Three lower bounds compared for a cosh-type well in four-dimensional hyperbolic space

(a) A particle in four-dimensional hyperbolic space of curvature −1 has H = −∇² + V with V = 2 cosh⁴r (ħ²/2m = 1), where r is the distance from a fixed point. E₀ is its lowest energy. Bound E₀ by a solvable potential, by a factorization and by Temple's inequality.
(b) As in (a), with V = 4 cosh⁴r.

Bounds are rounded outwards (lower ones down, upper ones up), and energy variances are rounded up. Gaps, percentages and ratios of misses come from the rounded numbers as printed.

(a) The ground state has no node, so work among radial states. Here ∇²ψ = ψ″ + 3ψ′ coth r, with weight sinh³r. Put y = sech²r ∈ (0, 1], so that y′ = −2y tanh r, tanh²r = 1 − y and V = 2/y².

The Pöschl–Teller potential V₀ = −20y has levels eₙ = 9/4 − (5/2 − 2n)² for n < 5/4, and a continuum from 9/4. Since
  y²(V − V₀ − 35/2) = 2 − 35y²/2 + 20y³ = (y − 7/12)²(35/6 + 20y) + 13/864 ≥ 0
min–max gives E₀ ≥ −4 + 35/2 = 27/2.

For real W(r), integrating ‖ψ′ + Wψ‖² by parts gives H = A†A + U, with A = d/dr + W and U = V + div W − W², where div W = W′ + 3W coth r. As A†A ≥ 0, E₀ ≥ inf U, and a number lies under U if the difference can be written with no negative term. With W = (a/y + b) tanh r, U = (2 − a²)/y² + (a² − 2ab + 5a)/y + 2ab − b² − a + 3b + (b² + b)y, and inf U is largest near a = 1.41 and b = 2.25. For W = (11/(8y) + 9/4) tanh r,
  div W = 55/(8y) + 43/8 + 9y/4 and W² = 121/(64y²) + 275/(64y) − 9/8 − 81y/16
  U = 7/(64y²) + 165/(64y) + 13/2 + 117y/16
  y²(U − 77/5) = 7/64 + 165y/64 − 89y²/10 + 117y³/16 = (y − 5/8)²(77/320 + 117y/16) + 63/4096 + 23y/1024 ≥ 0
so E₀ ≥ 77/5 = 15.4.

Let E₁ be the next level in this sector. The Pöschl–Teller potential V₀ = −56y has levels eₙ = 9/4 − (11/2 − 2n)² for n < 11/4, and a continuum from 9/4. Since
  y²(V − V₀ − 209/6) = 2 − 209y²/6 + 56y³ = (y − 5/12)²(94/9 + 56y) + (25/18)(y − 11/30)² ≥ 0
min–max gives E₁ ≥ −10 + 209/6 = 149/6. If E₁ ≥ ρ, then (H − E₀)(H − ρ) ≥ 0, so a state of mean energy η < ρ and variance σ² gives Temple's bounds η − σ²/(ρ − η) ≤ E₀ ≤ η.

For ψ = φ = (sech r)^(13/2), (H + 91/4)ψ = (2/y² + 195y/4)φ. Averaging over the normalized φ², ⟨yⁿ⁺¹⟩/⟨yⁿ⟩ = (n + 5)/(n + 7), so ⟨1/y⁴⟩ = 15, ⟨1/y²⟩ = 5/2, ⟨1/y⟩ = 3/2, ⟨y⟩ = 5/7 and ⟨y²⟩ = 15/28. Then
  (ψ, (H + 91/4)ψ) = ⟨2/y² + 195y/4⟩ = 5 + 975/28 = 1115/28
  ‖(H + 91/4)ψ‖² = ⟨4/y⁴ + 195/y + 38025y²/16⟩ = 60 + 585/2 + 570375/448 = 728295/448
so η = −91/4 + 1115/28 = 239/14 and σ² = 728295/448 − (1115/28)² < 40. Thus E₀ ≥ 239/14 − 40/(149/6 − 239/14) = 27197/2282 > 11.91.

So 15.40 ≤ E₀ ≤ 17.08, a gap of 12% of the zero-point energy (13.9). Numerically (uncertified) E₀ ≈ 15.911. On the same scale the lower bounds 13.50, 15.40 and 11.91 miss it by 17%, 3.7% and 29%, and the upper by 8.4%. Here the factorization comes 2.411/0.511 ≈ 4.7 times closer than the solvable potential.

(b) Put y = sech²r ∈ (0, 1], so that y′ = −2y tanh r, tanh²r = 1 − y and V = 4/y².

The Pöschl–Teller potential V₀ = −30y has levels eₙ = 9/4 − (7/2 − 2n)² for n < 7/4, and a continuum from 9/4. Since
  y²(V − V₀ − 231/8) = 4 − 231y²/8 + 30y³ = (y − 2/3)²(1 + 30y) + (81/8)(y − 16/27)² ≥ 0
min–max gives E₀ ≥ −10 + 231/8 = 151/8.

With W = (a/y + b + ky) tanh r, U = (4 − a²)/y² + (a² − 2ab + 5a)/y + 2ab − 2ak − b² − a + 3b + (2ak + b² − 2bk + b + k)y + (2bk − k² + 3k)y² + k²y³, and inf U is largest near a = 2.00, b = 3.01 and k = −0.668. For W = (2/y + 151/50 − 17y/25) tanh r,
  div W = 10/y + 353/50 + 117y/50 − 51y²/25 and W² = 4/y² + 202/(25y) − 14199/2500 − 26269y/2500 + 2856y²/625 − 289y³/625
  U = 48/(25y) + 31849/2500 + 32119y/2500 − 4131y²/625 + 289y³/625
  y(U − 534/25) = 48/25 − 21551y/2500 + 32119y²/2500 − 4131y³/625 + 289y⁴/625 = (1 − y)[(y − 1/2)²(468239/305000 − 289y/625) + (2025/488)(y − 1369/2250)²] ≥ 0
so E₀ ≥ 534/25 = 21.36.

The Pöschl–Teller potential V₀ = −72y has levels eₙ = 9/4 − (13/2 − 2n)² for n < 13/4, and a continuum from 9/4. Since
  y²(V − V₀ − 207/4) = 4 − 207y²/4 + 72y³ = 72y(y − 1/2)² + (81/4)(y − 4/9)² ≥ 0
min–max gives E₁ ≥ −18 + 207/4 = 135/4.

For ψ = φ = (sech r)^(15/2), (H + 135/4)ψ = (4/y² + 255y/4)φ. Averaging over the normalized φ², ⟨yⁿ⁺¹⟩/⟨yⁿ⟩ = (n + 6)/(n + 8), so ⟨1/y⁴⟩ = 7, ⟨1/y²⟩ = 21/10, ⟨1/y⟩ = 7/5, ⟨y⟩ = 3/4 and ⟨y²⟩ = 7/12. Then
  (ψ, (H + 135/4)ψ) = ⟨4/y² + 255y/4⟩ = 42/5 + 765/16 = 4497/80
  ‖(H + 135/4)ψ‖² = ⟨16/y⁴ + 510/y + 65025y²/16⟩ = 112 + 714 + 151725/64 = 204589/64
so η = −135/4 + 4497/80 = 1797/80 and σ² = 204589/64 − (4497/80)² < 36.9. Thus E₀ ≥ 1797/80 − 36.9/(135/4 − 1797/80) > 19.19.

So 21.36 ≤ E₀ ≤ 22.47, a gap of 6.4% of the zero-point energy (17.4). Numerically (uncertified) E₀ ≈ 21.426. On the same scale the lower bounds 18.87, 21.36 and 19.19 miss it by 15%, 0.38% and 13%, and the upper by 6.0%. Here the factorization comes 2.236/0.066 ≈ 34 times closer than Temple's inequality.